Three lower bounds compared for a hindered plane rotor

(a) A plane rotor has H = −d²/dθ² + V with V = 4 cos θ + cos 2θ, on 2π-periodic functions and in units of its rotational constant. E₀ is its lowest energy among states odd in θ. Bound E₀ by a solvable potential, by a factorization and by Temple's inequality.
(b) As in (a), with V = 4 cos θ + 2 cos 2θ.

Bounds are rounded outwards (lower ones down, upper ones up), and energy variances are rounded up. Gaps, percentages and ratios of misses come from the rounded numbers as printed.

(a) Writing ψ = f(θ) sin θ turns H into −∇² + V on f, where ∇²f = f″ + 2f′ cot θ, with weight sin²θ, and V gains the constant 1. With c = cos θ ∈ [−1, 1] and the constant 1 included, V = 2c² + 4c.

Without V, level n is n(n + 2). Since
  V + 2 = 2c² + 4c + 2 = 2(c + 1)² ≥ 0
min–max gives E₀ ≥ −2.

For real W(θ), integrating ‖f′ + Wf‖² by parts gives H = A†A + U, with A = d/dθ + W and U = V + div W − W², where div W = W′ + 2W cot θ. As A†A ≥ 0, E₀ ≥ inf U, and a number lies under U if the difference can be written with no negative term. With W = a sin θ, U = (a² + 2)c² + (3a + 4)c − a², and inf U is largest near a = −0.690. For W = −(2/3) sin θ,
  div W = −2c and W² = 4/9 − 4c²/9
  U = 22c²/9 + 2c − 4/9
  U + 7/8 = 22c²/9 + 2c + 31/72 = (22/9)(c + 9/22)² + 17/792 ≥ 0
so E₀ ≥ −7/8 = −0.875.

Let E₁ be the next level in this sector. Without V, level n is n(n + 2). Since
  V + 2 = 2c² + 4c + 2 = 2(c + 1)² ≥ 0
min–max gives E₁ ≥ 3 − 2 = 1. If E₁ ≥ ρ, then (H − E₀)(H − ρ) ≥ 0, so a state of mean energy η < ρ and variance σ² gives Temple's bounds η − σ²/(ρ − η) ≤ E₀ ≤ η.

For f = 1 − c + c²/4, Hf = c⁴/2 − c³ + c − 1/2. Averaging over the normalized measure, ⟨cⁿ⁺²⟩/⟨cⁿ⟩ = (n + 1)/(n + 4) and odd moments vanish, so ⟨c²⟩ = 1/4, ⟨c⁴⟩ = 1/8, ⟨c⁶⟩ = 5/64 and ⟨c⁸⟩ = 7/128. Then
  ‖f‖² = ⟨c⁴/16 − c³/2 + 3c²/2 − 2c + 1⟩ = 1/128 + 3/8 + 1 = 177/128
  (f, Hf) = ⟨c⁶/8 − 3c⁵/4 + 3c⁴/2 − 3c³/4 − 9c²/8 + 3c/2 − 1/2⟩ = 5/512 + 3/16 − 9/32 − 1/2 = −299/512
  ‖Hf‖² = ⟨c⁸/4 − c⁷ + c⁶ + c⁵ − 5c⁴/2 + c³ + c² − c + 1/4⟩ = 7/512 + 5/64 − 5/16 + 1/4 + 1/4 = 143/512
so η = (−299/512)/(177/128) = −299/708 and σ² = (143/512)/(177/128) − (299/708)² < 0.0237. Thus E₀ ≥ −299/708 − 0.0237/(1 + 299/708) > −0.4390.

So −0.4390 ≤ E₀ ≤ −0.4223, a gap of 0.65% of the height above the bottom of the well (2.58). Numerically (uncertified) E₀ ≈ −0.42453. On the same scale the lower bounds −2.0000, −0.8750 and −0.4390 miss it by 61%, 17% and 0.56%, and the upper by 0.086%. Here Temple's inequality comes 0.45047/0.01447 ≈ 31 times closer than the factorization.

(b) With c = cos θ ∈ [−1, 1] and the constant 1 included, V = 4c² + 4c − 1.

Without V, level n is n(n + 2). Since
  V + 2 = 4c² + 4c + 1 = 4(c + 1/2)² ≥ 0
min–max gives E₀ ≥ −2.

With W = (bc + a) sin θ, U = b²c⁴ + 2abc³ + (a² − b² + 4b + 4)c² + (−2ab + 3a + 4)c − a² − b − 1, and inf U is largest near a = −0.840 and b = −0.807. For W = (−4c/5 − 21/25) sin θ,
  div W = −16c²/5 − 63c/25 + 4/5 and W² = −16c⁴/25 − 168c³/125 − 41c²/625 + 168c/125 + 441/625
  U = 16c⁴/25 + 168c³/125 + 541c²/625 + 17c/125 − 566/625
  U + 11/12 = (16/25)(c² + 21c/20 + 1/10)² + 4c²/125 + (c/625 + 7/1500) ≥ 0
so E₀ ≥ −11/12 > −0.917.

Without V, level n is n(n + 2). Since
  V + 2 = 4c² + 4c + 1 = 4(c + 1/2)² ≥ 0
min–max gives E₁ ≥ 3 − 2 = 1.

For f = 1 − 3c/4, (H + 1)f = −3c³ + c² + 7c/4. Averaging over the normalized measure, ⟨cⁿ⁺²⟩/⟨cⁿ⟩ = (n + 1)/(n + 4) and odd moments vanish, so ⟨c²⟩ = 1/4, ⟨c⁴⟩ = 1/8 and ⟨c⁶⟩ = 5/64. Then
  ‖f‖² = ⟨9c²/16 − 3c/2 + 1⟩ = 9/64 + 1 = 73/64
  (f, (H + 1)f) = ⟨9c⁴/4 − 15c³/4 − 5c²/16 + 7c/4⟩ = 9/32 − 5/64 = 13/64
  ‖(H + 1)f‖² = ⟨9c⁶ − 6c⁵ − 19c⁴/2 + 7c³/2 + 49c²/16⟩ = 45/64 − 19/16 + 49/64 = 9/32
so η = −1 + (13/64)/(73/64) = −60/73 and σ² = (9/32)/(73/64) − (13/73)² = 1145/5329. Thus E₀ ≥ −60/73 − (1145/5329)/(1 + 60/73) = −125/133 > −0.940.

So −0.917 ≤ E₀ ≤ −0.821, a gap of 4.4% of the height above the bottom of the well (2.16). Numerically (uncertified) E₀ ≈ −0.8416. On the same scale the lower bounds −2.000, −0.917 and −0.940 miss it by 54%, 3.5% and 4.6%, and the upper by 0.95%. Here the factorization comes 0.0984/0.0754 ≈ 1.3 times closer than Temple's inequality.